Testing twelve moments of four fermion modes

The c are fermion operators, and n = c†c. Does any state have these means?
  (a) ⟨n₁⟩ = 0.48, ⟨n₃⟩ = 0.28, ⟨n₄⟩ = 0.82, ⟨n₂n₃⟩ = 0.02, ⟨n₂n₄⟩ = 0.32, ⟨n₃n₄⟩ = 0.18, ⟨c†₃c₄⟩ = 0.24, ⟨n₁c†₂c₃⟩ = −0.08, ⟨n₁c†₂c₄⟩ = −0.16, ⟨n₁c†₃c₄⟩ = 0.16, ⟨n₂c†₃c₄⟩ = 0.08, ⟨n₄c†₂c₃⟩ = 0.24
  (b) ⟨n₁⟩ = 0.5, ⟨n₃⟩ = 0.5, ⟨n₄⟩ = 0.6, ⟨n₂n₃⟩ = 0.1, ⟨n₂n₄⟩ = 0.4, ⟨n₃n₄⟩ = 0.1, ⟨c†₃c₄⟩ = −0.2, ⟨n₁c†₂c₃⟩ = 0, ⟨n₁c†₂c₄⟩ = 0.1, ⟨n₁c†₃c₄⟩ = −0.2, ⟨n₂c†₃c₄⟩ = 0, ⟨n₄c†₂c₃⟩ = −0.2
  (c) ⟨n₁⟩ = 0.24, ⟨n₃⟩ = 0.66, ⟨n₄⟩ = 0.44, ⟨n₂n₃⟩ = 0.36, ⟨n₂n₄⟩ = 0.24, ⟨n₃n₄⟩ = 0.36, ⟨c†₃c₄⟩ = −0.18, ⟨n₁c†₂c₃⟩ = 0.08, ⟨n₁c†₂c₄⟩ = −0.02, ⟨n₁c†₃c₄⟩ = 0.04, ⟨n₂c†₃c₄⟩ = −0.02, ⟨n₄c†₂c₃⟩ = −0.12
  (d) ⟨n₁⟩ = 0.5, ⟨n₃⟩ = 0.5, ⟨n₄⟩ = 0.5, ⟨n₂n₃⟩ = 0.4, ⟨n₂n₄⟩ = 0, ⟨n₃n₄⟩ = 0.4, ⟨c†₃c₄⟩ = 0, ⟨n₁c†₂c₃⟩ = 0, ⟨n₁c†₂c₄⟩ = 0.2, ⟨n₁c†₃c₄⟩ = 0.2, ⟨n₂c†₃c₄⟩ = 0.1, ⟨n₄c†₂c₃⟩ = 0.1

(a) For A = x₁·n₁ + x₂·c†₂c₃ + x₃·c†₂c₄ + x₄·c†₃c₄ with real x, every state has ⟨A†A⟩ = xᵀMx ≥ 0 (the G condition). Here Mᵢⱼ is the real part of ⟨Oᵢ†Oⱼ⟩, for the operators O in A. The given means are real, so the adjoint of each operator has the same mean:
  M₁₁ = ⟨n₁⟩; M₁₂ = ⟨n₁c†₂c₃⟩; M₁₃ = ⟨n₁c†₂c₄⟩; M₁₄ = ⟨n₁c†₃c₄⟩
  M₂₂ = ⟨n₃⟩ − ⟨n₂n₃⟩; M₂₃ = ⟨c†₃c₄⟩ − ⟨n₂c†₃c₄⟩; M₂₄ = 0
  M₃₃ = ⟨n₄⟩ − ⟨n₂n₄⟩; M₃₄ = −⟨n₄c†₂c₃⟩
  M₄₄ = ⟨n₄⟩ − ⟨n₃n₄⟩
With the given numbers, M = [[0.48, −0.08, −0.16, 0.16], [−0.08, 0.26, 0.16, 0], [−0.16, 0.16, 0.5, −0.24], [0.16, 0, −0.24, 0.64]]. No principal 2 × 2 minor is negative. Completing squares,
  50xᵀMx = (1/2)(2x₁ − 3x₃ + 8x₄)² + (1/13)(−4x₁ + 13x₂ + 8x₃)² + (1/390)(90x₁ − 11x₃)² + (229/15)x₃².

No square has a negative coefficient, which proves nothing by itself. But the means are those of −2|1100⟩ + 2|1010⟩ + 4|1001⟩ + |0110⟩ + 4|0101⟩ + 3|0011⟩ (created in the order of the modes), of squared norm 50.

(b) With the given numbers, M = [[0.5, 0, 0.1, −0.2], [0, 0.4, −0.2, 0], [0.1, −0.2, 0.2, 0.2], [−0.2, 0, 0.2, 0.5]]. Completing squares,
  10xᵀMx = (2x₂ − x₃)² + (x₁ + x₃ + 2x₄)² + 4(x₁ − x₄)² − 3x₄².

The squared forms are independent, so a negative coefficient makes xᵀMx negative for some x, and no state has these means. For example, A = n₁ − c†₂c₃ − 2c†₂c₄ + c†₃c₄ demands ⟨n₁⟩ + ⟨n₃⟩ + 5⟨n₄⟩ + 4⟨c†₃c₄⟩ − ⟨n₂n₃⟩ − 4⟨n₂n₄⟩ − ⟨n₃n₄⟩ − 2⟨n₁c†₂c₃⟩ − 4⟨n₁c†₂c₄⟩ + 2⟨n₁c†₃c₄⟩ − 4⟨n₂c†₃c₄⟩ + 4⟨n₄c†₂c₃⟩ ≥ 0, but 0.5 + 0.5 + 5·0.6 + 4·(−0.2) − 0.1 − 4·0.4 − 0.1 − 4·0.1 + 2·(−0.2) + 4·(−0.2) = −0.2.

(c) With the given numbers, M = [[0.24, 0.08, −0.02, 0.04], [0.08, 0.3, −0.16, 0], [−0.02, −0.16, 0.2, 0.12], [0.04, 0, 0.12, 0.08]]. Completing squares,
  50xᵀMx = (x₁ + 3x₃ + 2x₄)² + (−4x₁ − 8x₂ + x₃)² − (1/5)(5x₁ + 28x₂)² + (539/5)x₂².

No state has these means: A = c†₂c₃ + 2c†₂c₄ − 2c†₃c₄ demands ⟨n₃⟩ + 8⟨n₄⟩ + 4⟨c†₃c₄⟩ − ⟨n₂n₃⟩ − 4⟨n₂n₄⟩ − 4⟨n₃n₄⟩ − 4⟨n₂c†₃c₄⟩ + 8⟨n₄c†₂c₃⟩ ≥ 0, but 0.66 + 8·0.44 + 4·(−0.18) − 0.36 − 4·0.24 − 4·0.36 − 4·(−0.02) + 8·(−0.12) = −0.18.

(d) With the given numbers, M = [[0.5, 0, 0.2, 0.2], [0, 0.1, −0.1, 0], [0.2, −0.1, 0.5, −0.1], [0.2, 0, −0.1, 0.1]]. Completing squares,
  10xᵀMx = (x₂ − x₃)² + (2x₁ − x₃ + x₄)² + (x₁ + 4x₃)² − 13x₃².

No state has these means: A = n₁ − c†₂c₄ − 2c†₃c₄ demands ⟨n₁⟩ + 5⟨n₄⟩ − ⟨n₂n₄⟩ − 4⟨n₃n₄⟩ − 2⟨n₁c†₂c₄⟩ − 4⟨n₁c†₃c₄⟩ − 4⟨n₄c†₂c₃⟩ ≥ 0, but 0.5 + 5·0.5 − 4·0.4 − 2·0.2 − 4·0.2 − 4·0.1 = −0.2.